Testing a local energy checked on a grid for a quadratic-plus-quartic potential in three dimensions

(a) A particle in three dimensions has H = −∇² + V with V = 9r⁴ + r²/2 (ħ²/2m = 1). E₀ is its lowest energy. The ground state has no node, so work among radial states. Here ∇²ψ = ψ″ + 2ψ′/r, with weight r². Let C be the least value of Hξ/ξ at r = 1, 2 and 3, where ξ > 0 has −ξ′/ξ = 4r² − 3r. Prove or refute the claim E₀ ≥ C.
(b) As in (a), with V = 9r⁴ + r².
(c) As in (a), with V = 9r⁴ + 9r².

Bounds are rounded outwards (lower ones down, upper ones up). Gaps and percentages come from the rounded numbers as printed.

(a) The local energy is 9r⁴ + r²/2 + (16r − 9) − (16r⁴ − 24r³ + 9r²) = −7r⁴ + 24r³ − 17r²/2 + 16r − 9, with the values
  r = 1: −7 + 24 − 17/2 + 16 − 9 = 31/2
  r = 2: −112 + 192 − 34 + 32 − 9 = 69
  r = 3: −567 + 648 − 153/2 + 48 − 9 = 87/2
so C = 31/2 = 15.5. But as r → 0 it tends to −9, which is lower, so Barta's inequality with ξ does not give C.

The state ψ = e^(−ar²/2) has ⟨rⁿ⁺²⟩/⟨rⁿ⟩ = (n + 3)/(2a), and kinetic energy 3a/2. So ⟨H⟩ = 3a/2 + 135/(4a²) + 3/(4a), which has a minimum near a = 3.60, and a = 4 gives E₀ ≤ 6 + 135/64 + 3/16 = 531/64 < 8.30. That is less than C, so the claim is false.

A valid lower bound. For real W(r), integrating ‖ψ′ + Wψ‖² by parts gives H = A†A + U, with A = d/dr + W and U = V + div W − W², where div W = W′ + 2W/r (it is enough to treat ψ that vanish near r = 0). As A†A ≥ 0, E₀ ≥ inf U, and a number lies under U if the difference can be written with no negative term. With W = kr² + br + a, U = (9 − k²)r⁴ − 2bkr³ + (−2ak − b² + 1/2)r² + (4k − 2ab)r + 3b − a² + 2a/r, and inf U is largest near a = 0.230, b = 1.57 and k = 2.03. For W = 23r²/12 + 5r/3 + 5/24,
  div W = 23r/3 + 5 + 5/(12r) and W² = 529r⁴/144 + 115r³/18 + 515r²/144 + 25r/36 + 25/576
  U = 767r⁴/144 − 115r³/18 − 443r²/144 + 251r/36 + 2855/576 + 5/(12r)
  r(U − 399/50) = 767r⁵/144 − 115r⁴/18 − 443r³/144 + 251r²/36 − 43537r/14400 + 5/12 = (r − 4/5)²[(r − 1/3)²(767r/144 + 6139/1080) + 13993r/138240 + 1513/77760] + 1883r³/76800 + 217r²/144000 ≥ 0
so E₀ ≥ 399/50 = 7.98.

So 7.98 ≤ E₀ ≤ 8.30, a gap of 3.9% of the zero-point energy. Numerically (uncertified) E₀ ≈ 8.119. On the same scale the lower bound misses it by 1.7%, and the upper by 2.2%. C = 15.5 lies above the numerical E₀ by 91% of that scale.

(b) The local energy is 9r⁴ + r² + (16r − 9) − (16r⁴ − 24r³ + 9r²) = −7r⁴ + 24r³ − 8r² + 16r − 9, with the values
  r = 1: −7 + 24 − 8 + 16 − 9 = 16
  r = 2: −112 + 192 − 32 + 32 − 9 = 71
  r = 3: −567 + 648 − 72 + 48 − 9 = 48
so C = 16. But as r → 0 it tends to −9, which is lower, so Barta's inequality with ξ does not give C.

The state ψ = e^(−ar²/2) has ⟨rⁿ⁺²⟩/⟨rⁿ⟩ = (n + 3)/(2a), and kinetic energy 3a/2. So ⟨H⟩ = 3a/2 + 135/(4a²) + 3/(2a), which has a minimum near a = 3.65, and a = 4 gives E₀ ≤ 6 + 135/64 + 3/8 = 543/64 < 8.49. That is less than C, so the claim is false.

A valid lower bound. With W = br² + ar, U = (9 − b²)r⁴ − 2abr³ + (1 − a²)r² + 4br + 3a, and inf U is largest near a = 2.63 and b = 1.01. For W = r² + 8r/3,
  div W = 4r + 8 and W² = r⁴ + 16r³/3 + 64r²/9
  U = 8r⁴ − 16r³/3 − 55r²/9 + 4r + 8
  U − 8732/1125 = 8r⁴ − 16r³/3 − 55r²/9 + 4r + 268/1125 = (r − 4/5)²(8r² + 112r/15 + 58/225) + (103/225)(r − 2/5)² ≥ 0
so E₀ ≥ 8732/1125 > 7.76.

So 7.76 ≤ E₀ ≤ 8.49, a gap of 8.8% of the zero-point energy. Numerically (uncertified) E₀ ≈ 8.331. On the same scale the lower bound misses it by 6.9%, and the upper by 1.9%. C = 16 lies above the numerical E₀ by 92% of that scale.

(c) The local energy is 9r⁴ + 9r² + (16r − 9) − (16r⁴ − 24r³ + 9r²) = −7r⁴ + 24r³ + 16r − 9, with the values
  r = 1: −7 + 24 + 16 − 9 = 24
  r = 2: −112 + 192 + 32 − 9 = 103
  r = 3: −567 + 648 + 48 − 9 = 120
so C = 24. But as r → 0 it tends to −9, which is lower, so Barta's inequality with ξ does not give C.

The state ψ = e^(−ar²/2) has ⟨rⁿ⁺²⟩/⟨rⁿ⟩ = (n + 3)/(2a), and kinetic energy 3a/2. So ⟨H⟩ = 3a/2 + 135/(4a²) + 27/(2a), which has a minimum near a = 4.39, and a = 4 gives E₀ ≤ 6 + 135/64 + 27/8 = 735/64 < 11.485. That is less than C, so the claim is false.

A valid lower bound. With W = kr² + br + a, U = (9 − k²)r⁴ − 2bkr³ + (−2ak − b² + 9)r² + (4k − 2ab)r + 3b − a² + 2a/r, and inf U is largest near a = 0.146, b = 3.00 and k = 1.52. For W = 3r²/2 + 3r + 3/20,
  div W = 6r + 9 + 3/(10r) and W² = 9r⁴/4 + 9r³ + 189r²/20 + 9r/10 + 9/400
  U = 27r⁴/4 − 9r³ − 9r²/20 + 51r/10 + 3591/400 + 3/(10r)
  r(U − 563/50) = 27r⁵/4 − 9r⁴ − 9r³/20 + 51r²/10 − 913r/400 + 3/10 = (r − 3/4)²[(r − 1/3)²(27r/4 + 4847/1350) + 2(r − 1607/6480)² + 9575/839808] + 187r⁴/5400 + 349r³/14400 ≥ 0
so E₀ ≥ 563/50 = 11.26.

So 11.260 ≤ E₀ ≤ 11.485, a gap of 2.0% of the zero-point energy. Numerically (uncertified) E₀ ≈ 11.3730. On the same scale the lower bound misses it by 0.99%, and the upper by 0.98%. C = 24 lies above the numerical E₀ by 111% of that scale.